The total spin of the ground state of a Heisenberg magnet on a graph of seven sites and nine bonds

Site i has spin sᵢ and spin vector Sᵢ (ħ = 1). How large can the total spin of a ground state be, and how much does a larger spin cost?
  (a) H = S₁·S₂ + S₂·S₃ + S₂·S₄ + S₂·S₅ + S₃·S₅ + S₄·S₆ + S₅·S₆ + S₅·S₇ + S₆·S₇, with spin 1 on sites 1, 2, 5 and 6; 1/2 on sites 3, 4 and 7
  (b) H = S₁·S₂ + 2S₂·S₃ + 2S₂·S₄ + S₂·S₅ + S₃·S₅ + 2S₄·S₆ + S₅·S₆ + S₅·S₇ + S₆·S₇, with spin 1/2 on sites 1, 3, 4 and 6; 3/2 on sites 2, 5 and 7

Bounds are rounded outwards (lower ones down, upper ones up). Percentages come from the rounded numbers as printed.

(a) First take the state with
  S₁ + S₄ + S₅ (spin 5/2) and S₂ + S₃ + S₆ (spin 5/2) coupled to spin 0, with scalar product −35/4
  S₇ᶻ = 1/2
In a group of sites at its largest spin p, Sᵢ acts as sᵢ/p times the group's spin, and an inner bond gives sᵢsⱼ. A bond between separate factors of the state gives ⟨Sᵢᶻ⟩⟨Sⱼᶻ⟩. This gives ⟨H⟩ = −7/5 + 1/2 − 7/10 − 7/5 − 7/10 − 7/10 − 7/5 = −29/5 = −5.8.

Over all pairs of a group with total spin S, Σ Sᵢ·Sⱼ = [S(S+1) − Σ sᵢ(sᵢ+1)]/2. Two groups of sites whose spins add up to p and q have, at total spin S, a scalar product of at least [S(S+1) − p(p+1) − q(q+1)]/2. When a block's field μ equals one of its allowed values of S, S(S+1)/2 − μS is least there. A multiplet of spin 7/2 or more has a member with Σᵢ Sᵢᶻ ≥ 7/2. On it, write H as the sum of the left sides in
  (3/2)(−S₁ᶻ) ≥ −3/2
  (3/2)(−S₃ᶻ) ≥ −3/4
  (3/2)(−S₇ᶻ) ≥ −3/4
  S₄·S₆ − (3/2)(S₄ + S₆)ᶻ ≥ (15/4 − 3/4 − 2)/2 − 9/4 = −7/4
  S₂·(S₁ + S₄) − (3/2)(S₁ + S₂ + S₄)ᶻ ≥ (15/4 − 2 − 15/4)/2 − 9/4 = −13/4
  S₂·S₃ + S₂·S₅ + S₃·S₅ − (3/2)(S₂ + S₃ + S₅)ᶻ ≥ (15/4 − 2·2 − 3/4)/2 − 9/4 = −11/4
  S₅·S₆ + S₅·S₇ + S₆·S₇ − (3/2)(S₅ + S₆ + S₇)ᶻ ≥ −11/4
  3Σᵢ Sᵢᶻ ≥ 21/2
The shared terms add up: −3/2 − 1·(3/2) + 3 = 0 for S₁ᶻ, S₃ᶻ, S₇ᶻ; −1·(3/2) − 1·(3/2) + 3 = 0 for S₄ᶻ, S₆ᶻ, S₂ᶻ, S₅ᶻ. So its energy is at least −3.

Every ground state therefore has spin at most 5/2, and reaching spin 7/2 costs at least −3 + 29/5 = 14/5 = 2.8. Numerically (uncertified) the two energies are −6.322 and −2.068, so that is 66% of the true cost.

(b) First take the state with
  S₁ + S₃ + S₄ + S₅ (spin 3) and S₂ + S₆ + S₇ (spin 7/2) coupled to spin 1/2 up, with scalar product −27/2 and ⟨S₁ᶻ⟩ = ⟨S₃ᶻ⟩ = ⟨S₄ᶻ⟩ = −1/6, ⟨S₂ᶻ⟩ = ⟨S₇ᶻ⟩ = 9/14, ⟨S₅ᶻ⟩ = −1/2, ⟨S₆ᶻ⟩ = 3/14
The moments follow from a rule: if spins p and q are coupled to total spin S with Sᶻ = S, the first has the mean z component [S(S+1) + p(p+1) − q(q+1)]/(2S + 2). This gives ⟨H⟩ = −27/28 + 2·(−27/28) + 2·(−27/28) − 81/28 + 3/4 + 2·(−9/28) − 27/28 − 81/28 + 3/4 = −75/7 ≤ −10.7142.

If the spins of two groups of sites add up to p ≥ q, the scalar product of their spin vectors is at least −q(p + 1). A multiplet of spin 7/2 or more has a member with Σᵢ Sᵢᶻ ≥ 7/2. On it, write H as the sum of the left sides in
  (3/2)(−S₁ᶻ) ≥ −3/4
  (3/2)(−S₇ᶻ) ≥ −9/4
  (1/2)S₂·S₄ ≥ −(1/2)·(1/2)·(5/2) = −5/8
  (3/2)[S₄·S₆ − (S₄ + S₆)ᶻ] ≥ (3/2)[(2 − 2·(3/4))/2 − 1] = −9/8
  S₂·(S₁ + S₃ + S₄) − 2(S₁ + S₂ + S₃ + S₄)ᶻ ≥ (6 − 2·(15/4))/2 − 4 = −19/4
  (1/2)S₄·(S₂ + S₆) ≥ −(1/2)·(1/2)·3 = −3/4
  S₂·S₃ + S₂·S₅ + S₃·S₅ − (3/2)(S₂ + S₃ + S₅)ᶻ ≥ (15/4 − 2·(15/4) − 3/4)/2 − 9/4 = −9/2
  (1/2)[S₅·S₆ + S₅·S₇ + S₆·S₇ − (3/2)(S₅ + S₆ + S₇)ᶻ] ≥ (1/2)[(15/4 − 2·(15/4) − 3/4)/2 − 9/4] = −9/4
  (1/2)[S₅·S₆ + S₅·S₇ + S₆·S₇ − (5/2)(S₅ + S₆ + S₇)ᶻ] ≥ (1/2)[(35/4 − 2·(15/4) − 3/4)/2 − 25/4] = −3
  (7/2)Σᵢ Sᵢᶻ ≥ 49/4
Here −3/2 − 1·2 + 7/2 = 0 for S₁ᶻ, S₄ᶻ; −3/2 − (1/2)·(3/2) − (1/2)·(5/2) + 7/2 = 0 for S₇ᶻ, S₆ᶻ; 1/2 + 1 + 1/2 = 2 for S₂·S₄; 3/2 + 1/2 = 2 for S₄·S₆; 1 + 1 = 2 for S₂·S₃; −1·2 − 1·(3/2) + 7/2 = 0 for S₂ᶻ, S₃ᶻ; −1·(3/2) − (1/2)·(3/2) − (1/2)·(5/2) + 7/2 = 0 for S₅ᶻ; 1/2 + 1/2 = 1 for S₅·S₆, S₅·S₇, S₆·S₇. So its energy is at least −31/4 = −7.75.

Every ground state therefore has spin at most 5/2, and reaching spin 7/2 costs at least −31/4 + 75/7 = 83/28 ≥ 2.9642. Numerically the two energies are −11.605 and −5.676, so that is 50% of the true cost.